Weighted clusters for the spin-1 bilinear-biquadratic model on the J₁–J₂ face-centred cubic lattice, J = (1, 0.6), b = 0.2

Spins 1 sit on the infinite J₁–J₂ face-centred cubic lattice. Its 3D cell has one site (A), and A(1,0,0) is A shifted by (1,0,0) cells. Each cell's nine bonds form two symmetry classes:
class 1, J₁ = 1: A–A(1,0,0), A–A(0,1,0), A–A(0,0,1), A–A(1,−1,0), A–A(1,0,1), A–A(0,1,1) (first neighbours, making a connected net)
class 2, J₂ = 0.6: A–A(1,1,1), A–A(1,−1,1), A–A(1,−1,−1) (second neighbours, making separate nets)
H = Σ J [Sᵢ·Sⱼ + b (Sᵢ·Sⱼ)²] counts each bond once, with b = 0.2 and ħ = 1. Bound the ground-state energy per site, e.

Bounds are rounded outwards (lower ones down, upper ones up), and a tiny safety margin can shift even round values. Gaps and percentages come from the printed numbers.

Let c₁, c₂ be the means of ⟨S·S⟩ over each class and q₁, q₂ those of ⟨(S·S)²⟩ over each class. Then e = 6c₁ + 1.8 c₂ + 1.2 q₁ + 0.36 q₂. One bond has S·S = −2, −1, 1 at total spin 0, 1, 2, with levels −1.2, −0.8, 1.2 in class 1; −0.72, −0.48, 0.72 in class 2. Term by term, e ≥ −6 × 1.2 − 3 × 0.72 = −9.3600.

Any state bounds e from above. These repeat a unit along the given cell vectors, perhaps with commuting or disjoint gates on top, so that interval arithmetic can evaluate them on the infinite lattice.
optimized unit | repeated by | e ≤
four unentangled spins | (1,0,2) (1,0,0) (1,−2,0) | 0.5019
one 10-site and one 6-site cluster | (3,0,1) (1,−2,1) (0,2,2) | 0.3770
one 10-site and one 6-site cluster joined by five 3-site gates | (3,0,1) (1,−2,1) (0,2,2) | 0.3134

For Anderson's cluster bound, spread one cell's total couplings, 6 for c₁, 1.8 for c₂, 1.2 for q₁ and 0.36 for q₂, over the matching terms in a cluster, to make an operator W. Averaged over its symmetry copies, ⟨W⟩ = e in the ground state, so e ≥ λ for its lowest eigenvalue λ. The weights can be tuned, and other terms added with weights that cancel over equivalent places, since neither changes that average. These are six of 44 clusters tried with tuned weights, each the best trade-off of bound and simplicity in its size range, except V, picked as a weaker contrast:
I, a tetrahedron: A, A(1,0,0), A(0,0,−1), A(0,−1,−1)
II, a 5-site simplex: A, A(1,0,0), A(0,0,−1), A(1,−1,0), A(0,−1,−1)
III, a 6-site simplex with one of its 38 neighbours: A, A(1,0,0), A(0,0,−1), A(1,−1,0), A(0,−1,−1), A(1,−1,−1), A(−1,−2,−2)
IV, a tetrahedron with four of its 36 neighbours: A, A(1,0,0), A(0,0,−1), A(0,−1,−1), A(1,−1,0), A(1,−1,−1), A(−1,1,0), A(−1,1,−1)
V, a class-2 square with four of its 49 neighbours: A, A(1,1,1), A(2,0,0), A(1,−1,−1), A(0,1,1), A(0,−1,−1), A(2,1,1), A(2,−1,−1)
VI, a tetrahedron with six of its 36 neighbours: A, A(1,0,0), A(0,0,−1), A(0,−1,−1), A(1,−1,0), A(1,−1,−1), A(2,−1,0), A(1,−2,−1), A(−1,1,0), A(−1,1,−1)

The table has certified lower bounds on e, with the number of free weights in brackets. The gap is from a row's best bound to the best trial state's energy, relative to 1.7666, that state's depth below the infinite-temperature energy 2.08.
cluster | sites | bonds by class | equal weights | tuned weights | added pair terms | added four-site terms | gap | seconds
I | 4 | 5+1 | −2.8801 | −2.6768 (2) | none free | none free | 169% | <0.1
II | 5 | 8+2 | −1.8001 | −1.5801 (2) | none free | none free | 107% | 0.3
III | 7 | 12+4 | −1.4791 | −1.1747 (8) | none free | −1.1716 (14) | 84% | 0.7
IV | 8 | 15+5 | −1.4997 | −0.9435 (16) | none free | −0.9098 (39) | 69% | 3
V | 8 | 8+4 | −4.5916 | none free | −4.3169 (2) | none free | 262% | 0.5
VI | 10 | 21+6 | −1.8770 | −0.8798 (22) | −0.8637 (26) | not run | 67% | 22
On VI, tuned weights close 46% of the gap from −1.8770 and added pair terms 0.74%. The 7 sites of III beat the 8 of V by 3.1453.

Number the sites of III from 1 to 7. Each row's terms share its weight evenly.
for | terms | equal weight | mean in a ground state of that W | tuned weight
c₁ | 1–2, 2–3, 2–4, 2–6 | 2 | −0.670 | 1.412
c₁ | 1–3, 1–4, 3–6, 4–6 | 2 | −0.661 | 1.475
c₁ | 1–5, 3–5, 4–5, 5–6 | 2 | −0.589 | 3.113
c₂ | 1–6, 3–4 | 0.9 | 0.663 | 0.746
c₂ | 2–5 | 0.45 | 0.608 | 0.79
c₂ | 5–7 | 0.45 | −1.142 | 0.264
q₁ | 1–2, 2–3, 2–4, 2–6 | 0.4 | 1.180 | −0.015
q₁ | 1–3, 1–4, 3–6, 4–6 | 0.4 | 1.169 | 0.078
q₁ | 1–5, 3–5, 4–5, 5–6 | 0.4 | 1.317 | 1.137
q₂ | 1–6, 3–4 | 0.18 | 1.337 | 0.025
q₂ | 2–5 | 0.09 | 1.249 | 0.195
q₂ | 5–7 | 0.09 | 2.062 | 0.14
Equal weights let c₂ be −1.142 on 5–7 but 0.663 on the equivalent 1–6. Tuning gives these two terms the weights 0.26 and 0.37, and both means become −0.401 in a mixture of the tuned W's lowest states. For total Sᶻ = 0, 1, 2, 3, 4, W's lowest levels are −1.1752, −1.1752, −1.1747, −0.6621, 0.3790, and no other sector goes below the least of them. With these rounded weights, interval Cholesky factorization proves W ≥ −1.1752, so e ≥ −1.1752. The table's −1.1747 comes from a separate certificate, with the weights tuned to seven decimals.

The best lower bound is the table's entry for VI with added pair terms, whose certificate isn't printed. So −0.8637 ≤ e ≤ 0.3134, which is 0.1885 to 1.3656 below the unentangled state's 0.5019.
uncertified mean | optimum of cluster VI | best trial state | difference × coefficient in e
c₁ | −0.2829 | −0.0574 | 1.3530
c₂ | −0.6619 | −0.8934 | −0.4167
q₁ | 1.2719 | 1.3140 | 0.0505
q₂ | 1.3850 | 1.9146 | 0.1907
The last column adds up to 1.1775, which differs from cluster VI's gap of 1.1771 owing to rounding.

Retuning cluster IV, without added terms, at other values of b gives these bounds, beside its uncertified means:
b | e ≥ | c₁ | c₂ | q₁ | q₂
−0.4 | −9.3699 | −0.32 | −0.20 | 2.30 | 2.18
−0.2 | −5.9770 | −0.26 | −0.68 | 2.00 | 2.15
0 | −3.0891 | −0.25 | −0.88 | 1.53 | 1.95
0.4 | 1.0032 | −0.37 | −0.36 | 1.20 | 1.35
0.6 | 2.9242 | −0.38 | −0.29 | 1.20 | 1.31
1 | 6.7342 | −0.39 | −0.22 | 1.20 | 1.26
Used as a trial state at another b, the original ground state has energy e + (6q₁ + 1.8 q₂)(b − 0.2), which can't be below that row's bound. Since e ≤ 0.3134, b = 1 gives 6q₁ + 1.8 q₂ ≥ (6.7342 − 0.3134)/0.8 ≥ 8.026 and b = −0.2 gives 6q₁ + 1.8 q₂ ≤ (−5.9770 − 0.3134)/(−0.4) ≤ 15.726.